The order of the low levels of He₃⁴⁺ (isosceles triangle with apex angle 90°, R = 1.25 bohr)

Two electrons move in the continuum around fixed nuclei: He(1) and He(3) are each a distance R from He(2), at an angle of 90°, where R = 1.25. In atomic units Ĥ = h₁ + h₂ + 1/r₁₂, with h = −∇²/2 − 2/r_He(1) − 2/r_He(2) − 2/r_He(3). Energies omit the nuclear repulsion, 2·4/1.25 + 4/1.7678 ≈ 8.663. The point group is C2v, with He(1) at (0, 0.88, −0.29), He(2) at (0, 0, 0.59) and He(3) at (0, −0.88, −0.29). Levels are numbered 1¹A₁, 2¹A₁, … in each sector. How much of their order can be proved?

Bounds are rounded outwards (lower ones down, upper ones up). Gaps come from the printed numbers.

The states of h below −0.87 are counted by the eigenvalues above 1 of its Birman–Schwinger kernel. Expanding that in 1950 Sturmians, with a bound on the rest, shows that eigenvalue number 30 is at most 0.969, so there are only 29: 12×a₁ + 7×b₂ + 7×b₁ + 3×a₂. Gaussian orbitals |i⟩ approximate those, and 5×a₁ + 3×b₂ + a₂ + b₁ more allow for correlation. Bounds on their residuals prove h ≥ Σ eᵢ|i⟩⟨i| − 0.87(1 − P), where P projects on all 39. These are the main ones used below, with their radius about the centre of charge, their mean inverse distance from each kind of centre (which shows where they sit) and their e:

orbital | √⟨r²⟩ | ⟨1/r_He(1)⟩ | ⟨1/r_He(2)⟩ | e
1a₁ | 0.892 | 1.09 | 1.64 | −5.598
1b₂ | 1.17 | 1.43 | 0.82 | −4.367
2a₁ | 1.16 | 1.05 | 1.50 | −3.894
1b₁ | 1.45 | 0.71 | 0.81 | −2.857
3a₁ | 1.8 | 0.71 | 0.75 | −2.439
4a₁ | 2.0 | 0.67 | 0.56 | −2.188
2b₂ | 1.9 | 0.67 | 0.72 | −2.112

Without repulsion a configuration has its bare energy, the sum of its e. A state with an electron outside P is only known to lie above −5.598 − 0.87 = −6.468, a ceiling on every bound from these orbitals. Bazley's projection restores part of the repulsion: by Cauchy–Schwarz, 1/r₁₂ is at least the operator that is (Q r₁₂ Q)⁻¹ on a set Q of configurations and 0 elsewhere, so that replacement lowers every level. Here Q holds all 1521 products, and the true Ĥ in the same space gives upper bounds (34 s). Each gap is relative to the level's distance below the one-electron ion at −5.593.

level | leading configuration (uncertified) | its bare energy | lower | upper | gap
1¹A₁ | (1a₁)² 96% | −5.598 − 5.598 = −11.196 | −10.188 | −10.131 | 1.3%
1³B₂ | 1a₁ 1b₂ 99% | −5.598 − 4.367 = −9.965 | −9.294 | −9.276 | 0.49%
1¹B₂ | 1a₁ 1b₂ 96% | −5.598 − 4.367 = −9.965 | −8.962 | −8.899 | 1.9%
1³A₁ | 1a₁ 2a₁ 99% | −5.598 − 3.894 = −9.492 | −8.775 | −8.753 | 0.70%
2¹A₁ | 1a₁ 2a₁ 84% | −5.598 − 3.894 = −9.492 | −8.487 | −8.415 | 2.6%
3¹A₁ | (1b₂)² 76% | −4.367 − 4.367 = −8.734 | −7.833 | −7.766 | 3.1%
1³B₁ | 1a₁ 1b₁ 98% | −5.598 − 2.857 = −8.455 | −7.813 | −7.785 | 1.3%
1¹B₁ | 1a₁ 1b₁ 95% | −5.598 − 2.857 = −8.455 | −7.715 | −7.653 | 3.0%
2³B₂ | 1b₂ 2a₁ 99% | −4.367 − 3.894 = −8.261 | −7.618 | −7.597 | 1.0%
2³A₁ | 1a₁ 3a₁ 94% | −5.598 − 2.439 = −8.037 | −7.455 | −7.438 | 0.92%
2¹B₂ | 1b₂ 2a₁ 72% | −4.367 − 3.894 = −8.261 | −7.393 | −7.343 | 2.9%
4¹A₁ | 1a₁ 3a₁ 79% | −5.598 − 2.439 = −8.037 | −7.362 | −7.320 | 2.4%
3³A₁ | 1a₁ 4a₁ 93% | −5.598 − 2.188 = −7.786 | −7.257 | −7.239 | 1.1%
5¹A₁ | 1a₁ 4a₁ 78% | −5.598 − 2.188 = −7.786 | −7.207 | −7.165 | 2.7%
3³B₂ | 1a₁ 2b₂ 95% | −5.598 − 2.112 = −7.710 | −7.138 | −7.117 | 1.4%
3¹B₂ | 1a₁ 2b₂ 65% | −5.598 − 2.112 = −7.710 | −7.057 | −6.999 | 4.1%

The same calculation puts every other level at −6.996 or above, so exactly 9·1 + 7·3 = 30 states lie lower, counting each level's spin and spatial degeneracy. The proved order is 1¹A₁ < 1³B₂ < 1¹B₂ < 1³A₁ < 2¹A₁ < {3¹A₁, 1³B₁} < 1¹B₁ < 2³B₂ < 2³A₁ < {2¹B₂, 4¹A₁} < 3³A₁ < 5¹A₁ < 3³B₂ < 3¹B₂, with overlapping enclosures in braces. Repulsion puts 2³A₁ below 2¹B₂, although 1a₁ 3a₁ starts 0.224 above 1b₂ 2a₁.

Separate Temple–Lehmann bounds with correlated Gaussians narrow 1¹A₁ to [−10.1361171, −10.1360949], 1³B₂ to [−9.2772558, −9.2772369] and 1¹B₂ to [−8.9053158, −8.9052862].

Where one configuration makes up at least half of both a triplet and a singlet of the same symmetry, the best of these enclosures test Hund's rule. The means are those of the pure configuration in each spin:

configuration | levels | ⟨r₁₂⟩ | ⟨1/r₁₂⟩ | singlet − triplet | lower level
1a₁ 1b₂ | 1³B₂, 1¹B₂ | 1.62, 1.13 | 0.697, 1.16 | [0.3719211, 0.3719696] | triplet
1a₁ 2a₁ | 1³A₁, 2¹A₁ | 1.52, 1.15 | 0.747, 1.23 | [0.266, 0.360] | triplet
1a₁ 1b₁ | 1³B₁, 1¹B₁ | 1.68, 1.48 | 0.690, 0.867 | [0.070, 0.160] | triplet
1b₂ 2a₁ | 2³B₂, 2¹B₂ | 1.72, 1.34 | 0.666, 1.04 | [0.204, 0.275] | triplet
1a₁ 3a₁ | 2³A₁, 4¹A₁ | 1.86, 1.78 | 0.632, 0.782 | [0.076, 0.135] | triplet
1a₁ 4a₁ | 3³A₁, 5¹A₁ | 2.08, 2.05 | 0.559, 0.624 | [0.032, 0.092] | triplet
1a₁ 2b₂ | 3³B₂, 3¹B₂ | 1.89, 1.85 | 0.625, 0.704 | [0.060, 0.139] | triplet